A sum of squares for three coupled anharmonic coordinates

(a) A particle in three dimensions has H = −∇² + V with V = x²z² + y⁴/4 + 4y²z² + 4z⁴ + x²/4 + 2z² (ħ²/2m = 1). E₀ is its lowest energy. Enclose E₀ between a sum of squares and a Gaussian.
(b) As in (a), with V = x²z² + 2y⁴ + 4y²z² + 4z⁴ + x²/4 + 2z².
(c) As in (a), with V = x²z² + 4y⁴ + 4y²z² + 4z⁴ + x²/4 + 2z².

Bounds are rounded outwards (lower ones down, upper ones up). Gaps and percentages come from the rounded numbers as printed.

(a) For any real vector field W, H = ΣAᵢ†Aᵢ + U with Aᵢ = ∂ᵢ + Wᵢ and U = V + div W − |W|². So E₀ ≥ min U.

W = (x/2, y/2, z/2) has div W = 3/2 and |W|² = x²/4 + y²/4 + z²/4, so
  U = x²z² + y⁴/4 + 4y²z² + 4z⁴ − y²/4 + 7z²/4 + 3/2
    = (1/4)(y² − 1/2)² + 4(z² − 1/32)² + x²z² + 4y²z² + 2z² + 367/256
and E₀ ≥ 367/256 > 1.43.

W = (x/2, 4y/5, 11z/5) has div W = 7/2 and |W|² = x²/4 + 16y²/25 + 121z²/25, so
  U = x²z² + y⁴/4 + 4y²z² + 4z⁴ − 16y²/25 − 71z²/25 + 7/2
    = (1/4)(y² + 7z²/2 − 32/25)² + (15/16)(z² − 8/25)² + x²z² + 9y²z²/4 + 3743/1250
and E₀ ≥ 3743/1250 > 2.99.

Upper bound. Let ψ² be Gaussian with variances (α, β, δ) and mean 0, so that its kinetic energy is 1/(4α) + 1/(4β) + 1/(4δ). Here ⟨V⟩ = αδ + 3β²/4 + 4βδ + 12δ² + α/4 + 2δ. With α = 5/6, β = 1/2 and δ = 1/6, E₀ ≤ (3/10 + 1/2 + 3/2) + (5/36 + 3/16 + 1/3 + 1/3 + 5/24 + 1/3) = 2761/720 < 3.84.

So 2.99 ≤ E₀ ≤ 3.84, a gap of 22% of the zero-point energy. Numerically (uncertified) E₀ ≈ 3.783. On the same scale the lower bounds 1.43 and 2.99 miss it by 62% and 21%, and the upper by 1.5%.

(b) W = (x/2, y/2, z/2) has div W = 3/2 and |W|² = x²/4 + y²/4 + z²/4, so
  U = x²z² + 2y⁴ + 4y²z² + 4z⁴ − y²/4 + 7z²/4 + 3/2
    = 2(y² + 3z²/4 − 1/16)² + (23/8)(z² − 1/92)² + x²z² + y²z² + 2z² + 549/368
and E₀ ≥ 549/368 > 1.49.

W = (x/2, 3y/2, 9z/4) has div W = 17/4 and |W|² = x²/4 + 9y²/4 + 81z²/16, so
  U = x²z² + 2y⁴ + 4y²z² + 4z⁴ − 9y²/4 − 49z²/16 + 17/4
    = 2(y² + z² − 9/16)² + 2(z² − 13/64)² + x²z² + 7239/2048
and E₀ ≥ 7239/2048 > 3.53.

Upper bound. Here ⟨V⟩ = αδ + 6β² + 4βδ + 12δ² + α/4 + 2δ. With α = 5/6, β = 1/4 and δ = 1/6, E₀ ≤ (3/10 + 1 + 3/2) + (5/36 + 3/8 + 1/6 + 1/3 + 5/24 + 1/3) = 196/45 < 4.36.

So 3.53 ≤ E₀ ≤ 4.36, a gap of 19% of the zero-point energy. Numerically (uncertified) E₀ ≈ 4.305. On the same scale the lower bounds 1.49 and 3.53 miss it by 65% and 18%, and the upper by 1.3%.

(c) W = (x/2, y/2, z/2) has div W = 3/2 and |W|² = x²/4 + y²/4 + z²/4, so
  U = x²z² + 4y⁴ + 4y²z² + 4z⁴ − y²/4 + 7z²/4 + 3/2
    = 4(y² + z²/2 − 1/32)² + 3(z² + 5/16)² + x²z² + 77/64
and E₀ ≥ 77/64 > 1.203.

W = (x/2, 5y/3, 7z/3) has div W = 9/2 and |W|² = x²/4 + 25y²/9 + 49z²/9, so
  U = x²z² + 4y⁴ + 4y²z² + 4z⁴ − 25y²/9 − 31z²/9 + 9/2
    = 4(y² + z²/2 − 25/72)² + 3(z² − 37/108)² + x²z² + 3563/972
and E₀ ≥ 3563/972 > 3.665.

Upper bound. Here ⟨V⟩ = αδ + 12β² + 4βδ + 12δ² + α/4 + 2δ. With α = 4/5, β = 1/5 and δ = 1/5, E₀ ≤ (5/16 + 5/4 + 5/4) + (4/25 + 12/25 + 4/25 + 12/25 + 1/5 + 2/5) = 1877/400 < 4.693.

So 3.665 ≤ E₀ ≤ 4.693, a gap of 22% of the zero-point energy. Numerically (uncertified) E₀ ≈ 4.6154. On the same scale the lower bounds 1.203 and 3.665 miss it by 74% and 21%, and the upper by 1.7%.